Elementary eigenfunctions of Li²⁺ beside an antiproton at E = −2/9

An electron in ℝ³ has H = −½Δ − 3/r_A + 1/r_B in atomic units, with A and B fixed R apart. In ξ = (r_A+r_B)/R and η = (r_B−r_A)/R, some eigenfunctions are an exponential times a polynomial. At which distances does that happen for axial angular momentum 1 and energy −2/9? Which levels are these, and what bounds follow at other R?

Bounds are rounded outwards (lower ones down, upper ones up). Slacks come from the printed bounds.

Put p = (1/3)R and ψ = (x+iy)f(ξ)g(η), with AB along z. Then 2r_Ar_B(H + 2/9) acts on fg as X + Y, where
X = −(ξ²−1)∂² − 4ξ∂ + p²(ξ²−1) − 6pξ and Y = −(1−η²)∂² + 4η∂ + p²(1−η²) − 12pη,
the last coefficients being R times the charges' sum 2 and difference 4. A solution needs Xf = αf and Yg = −αg. With s = ξ − 1, X acts as follows on the powers of s that multiply e^(−ps):
1 → −2p − 2ps,
s → −4 + (2p − 4)s.
So it keeps polynomials of degree 1. In w = −η − 1, −Y has the same form, and keeps those of degree 4:
1 → −8p − 8pw,
w → −4 + (−4p − 4)w − 6pw²,
w² → −12w − 10w² − 4pw³,
w³ → −24w² + (4p − 18)w³ − 2pw⁴,
w⁴ → −40w³ + (8p − 28)w⁴.

The leading minors of α minus the first tridiagonal matrix are
α + 2p,
α² + 4α − 4p².
The leading minors of α minus the second tridiagonal matrix are
α + 8p,
α² + 12pα + 4α + 32p²,
α³ + 12pα² + 14α² + 32p²α + 48pα + 40α − 256p²,
α⁴ + 8pα³ + 32α³ − 16p²α² + 112pα² + 292α² − 128p³α − 1024p²α + 320pα + 720α − 2048p³ − 4608p²,
α⁵ + 60α⁴ − 80p²α³ + 1188α³ − 3328p²α² + 8896α² + 1024p⁴α − 39680p²α + 20160α + 16384p⁴ − 129024p².
Eliminating α, the two determinants share a root, for p ≠ 0, exactly when 25p⁶ − 1854p⁴ + 32913p² − 13608 = 0. That has 3 positive roots. The zeros of f on ξ > 1 and of g on |η| < 1 then say which level it is, by Sturm's theorem, and it is named after its united-atom limit.

p ≈ 0.6508, R₀ in [1.9523, 1.9524], α ≈ −4.39: f ≈ (ξ+0.30)e^(−pξ) has no node and g ≈ (η+10.16)(η+5.67)(η+2.78)(η−0.47)e^(pη) has one node, so this is 3dπ.
p ≈ 5.317, R₀ in [15.95, 15.951], α ≈ 8.82: f ≈ (ξ−1.21)e^(−pξ) has one node and g ≈ (η+1.85)(η+1.37)(η+1.11)(η−0.86)e^(pη) has one node, so this is 4dπ.
p ≈ 6.743, R₀ in [20.229, 20.23], α ≈ −15.63: f ≈ (ξ+0.86)e^(−pξ) has no node and g ≈ (η+1.44)(η+1.12)(η−0.72)(η−0.92)e^(pη) has 2 nodes, so this is 4fπ.

By the virial theorem the product RE falls along a level as R grows. So (−2/9)R₀/R is a lower bound at every R < R₀, and an upper bound at every R > R₀. Here it is beside enclosures from long Laguerre and Legendre series with proved tails, the slack being its distance from their nearer end:
level | R | bound | enclosure | slack/(−E)
3dπ | 1.8 | E ≥ −0.2411 | [−0.2211, −0.2210] | 9.0%
3dπ | 2 | E ≤ −0.2169 | [−0.2227, −0.2226] | 2.6%
4dπ | 15 | E ≥ −0.2364 | [−0.2190, −0.2189] | 7.9%
4dπ | 17 | E ≤ −0.2084 | [−0.2255, −0.2254] | 7.5%
4fπ | 20 | E ≥ −0.2248 | [−0.2215, −0.2214] | 1.5%
4fπ | 21 | E ≤ −0.2140 | [−0.2247, −0.2246] | 4.7%